Onsager's lower bound for Xe¹⁸⁺

Xe¹⁸⁺ (krypton-like xenon) has 36 electrons and a fixed nucleus, with H = Σᵢ(−½∇ᵢ² − 54/rᵢ) + W (continuum, nonrelativistic, atomic units), where W sums 1/rᵢⱼ over 630 pairs. Bound its lowest energy E by replacing W with a one-electron potential.

Bounds are rounded outwards (lower ones down, upper ones up). Gaps and percentages come from the printed numbers.

The Hartree–Fock determinant [Ar] 3d¹⁰ 4s² 4p⁶ ¹S gives E ≤ −7105. Its repulsion, 2022, is a spherical Hartree energy of 2185 less X = 163 for exchange and self-interaction. Dropping W leaves hydrogenic shells with 2, 8, 18 and 8 electrons, so E ≥ −54²(2/2 + 8/8 + 18/18 + 8/32) = −9477.

Smear each electron into a unit cloud ∝ exp(−|x − xᵢ|²/s²). By Newton's theorem two clouds repel by at most 1/rᵢⱼ, and the 36 clouds minus any screening charge σ have positive Coulomb energy, a square that we drop. If σ is a sum of Gaussians with charges q and radii a,

W ≥ Σᵢu(rᵢ) − D,  u(r) = Σq erf(r/√(a² + s²))/r − 1/(√(2π)s),  D = ΣΣqq′/√(π(a² + a′²)).

The electrons are now independent, so E is at least the sum of the 36 lowest levels of −½∇² − 54/r + u, less D. One Gaussian, with q = 31, a = 0.2 and s = 0.067, makes u = 31 erf(r/√0.044489)/r − 1/(0.067√(2π)) and D = 31²/(0.2√(2π)) ≤ 1916.92. Sturm counts bound the levels from below, per electron: 1s² −1299.38, 2s² −220.64, 2p⁶ −216.40, 3s² −61.37, 3p⁶ −57.08, 3d¹⁰ −47.00, 4s² −31.43, 4p⁶ −29.80, so E ≥ −5515.32 − 1916.92 ≥ −7433.

Mean radii run from 0.028 to 0.70, so let each electron take, at each r, the allowed s that makes u largest. Each row refits the parameters (the first four rows start from the later ones), and its gap is measured from −7105.

Gaussians in σ | total charge | allowed widths | E ≥ | gap | gap/X | seconds
1 | 31 | 0.067 | −7433 | 328 | 2.01 | 0.5
4 | 36 | 0.058 | −7373 | 268 | 1.64 | 0.4
4 | 36.2 | 0.036, 0.1 | −7299 | 194 | 1.19 | 0.5
4 | 36.06 | 0.032, 0.073, 0.17 | −7281 | 176 | 1.08 | 0.7
1 | 29.7 | all | −7366 | 261 | 1.60 | 0.3
2 | 34 | all | −7270 | 165 | 1.01 | 0.4
3 | 35.5 | all | −7260 | 155 | 0.951 | 1
4 | 35.9 | all | −7259 | 154 | 0.945 | 1

Of the first row's gap, more Gaussians alone remove 18%, free widths alone 20%, and both 53%.

With the single width 0.058, (q, a) = (1.1, 0.062), (5.9, 0.086), (17.5, 0.22), (11.5, 0.55) gives D ≤ 2024.54 and, per electron, the lower bounds 1s² −1278.98, 2s² −213.82, 2p⁶ −206.67, 3s² −59.75, 3p⁶ −55.53, 3d¹⁰ −46.15, 4s² −27.20, 4p⁶ −25.55, so E ≥ −5347.50 − 2024.54 ≥ −7373.

The last row's (q, a) = (1.8, 0.028), (5.8, 0.08), (16.7, 0.22), (11.6, 0.56) gives D ≤ 2113.86 (the unrounded sum of self-energies near 46.2, 168, 506, 95.9 and cross terms near 139, 153, 42.0, 467, 134, 363). At a few radii, with one term for each Gaussian and the smeared electron's self-energy last, adding the terms as rounded:

r | best s | u(r) | screened charge 54 − ru
0.02 | 0.020 | 53 + 78 + 85 + 23 − 20 = 219 | 49.6
0.05 | 0.029 | 33.1 + 68.9 + 83.5 + 23.3 − 13.8 = 195.0 | 44.3
0.1 | 0.045 | 17.9 + 50.8 + 78.7 + 23.1 − 8.9 = 161.6 | 37.8
0.2 | 0.075 | 9.0 + 28.7 + 64.8 + 22.2 − 5.3 = 119.4 | 30.1
0.5 | 0.18 | 3.60 + 11.60 + 32.97 + 17.88 − 2.22 = 63.83 | 22.1
1 | 0.39 | 1.80 + 5.80 + 16.67 + 11.16 − 1.02 = 34.41 | 19.6
2 | 0.88 | 0.90 + 2.90 + 8.33 + 5.76 − 0.45 = 17.44 | 19.1

Its lowest levels, beside those of the bare nucleus:

subshell | electrons | −54²/2n² | level ≥ | running sum
1s | 2 | −1458 | −1245.47 | −2490.94
2s | 2 | −365 | −207.70 | −2906.34
2p | 6 | −365 | −197.76 | −4092.90
3s | 2 | −162 | −57.32 | −4207.54
3p | 6 | −162 | −52.95 | −4525.24
3d | 10 | −162 | −44.66 | −4971.84
4s | 2 | −91.1 | −22.87 | −5017.58
4p | 6 | −91.1 | −21.15 | −5144.48

So E ≥ −5144.48 − 2113.86 ≥ −7259, and the gap of 154 is 2.2% of the upper bound's size and 7.6% of the repulsion. Deleting each Gaussian in turn, without refitting, costs 46, 207, 588 and 102.

Evaluating each step in the determinant splits the gap (uncertified):

source | first row | last row
smearing | 155.1 | 67.2
square: clouds about their mean | 110.5 | 83.6
square: that mean minus σ | 51.7 | 0.3
the rest: orbital relaxation, mesh and rounding | 10.7 | 2.9

The hole energy, u minus the potential of σ, stands in for exchange. Per electron:

orbital | ⟨r⟩ | s there | exchange | hole energy | ratio
1s | 0.028 | 0.022 | −18.7 | −28.4 | 1.5
2s | 0.12 | 0.051 | −7.35 | −12.9 | 1.8
2p | 0.10 | 0.045 | −7.26 | −14.3 | 2.0
3s | 0.32 | 0.11 | −3.49 | −6.23 | 1.8
3p | 0.31 | 0.11 | −3.34 | −6.50 | 1.9
3d | 0.28 | 0.098 | −3.06 | −6.75 | 2.2
4s | 0.69 | 0.26 | −1.40 | −2.83 | 2.0
4p | 0.70 | 0.26 | −1.19 | −2.81 | 2.4

Summed over the determinant's electrons, hole energies overshoot exchange by 19, 53, 61 and 13 in shells n = 1, 2, 3 and 4. The gap is 7.6 times the 4p orbital's binding energy, 20.2, far too coarse for ionization energies.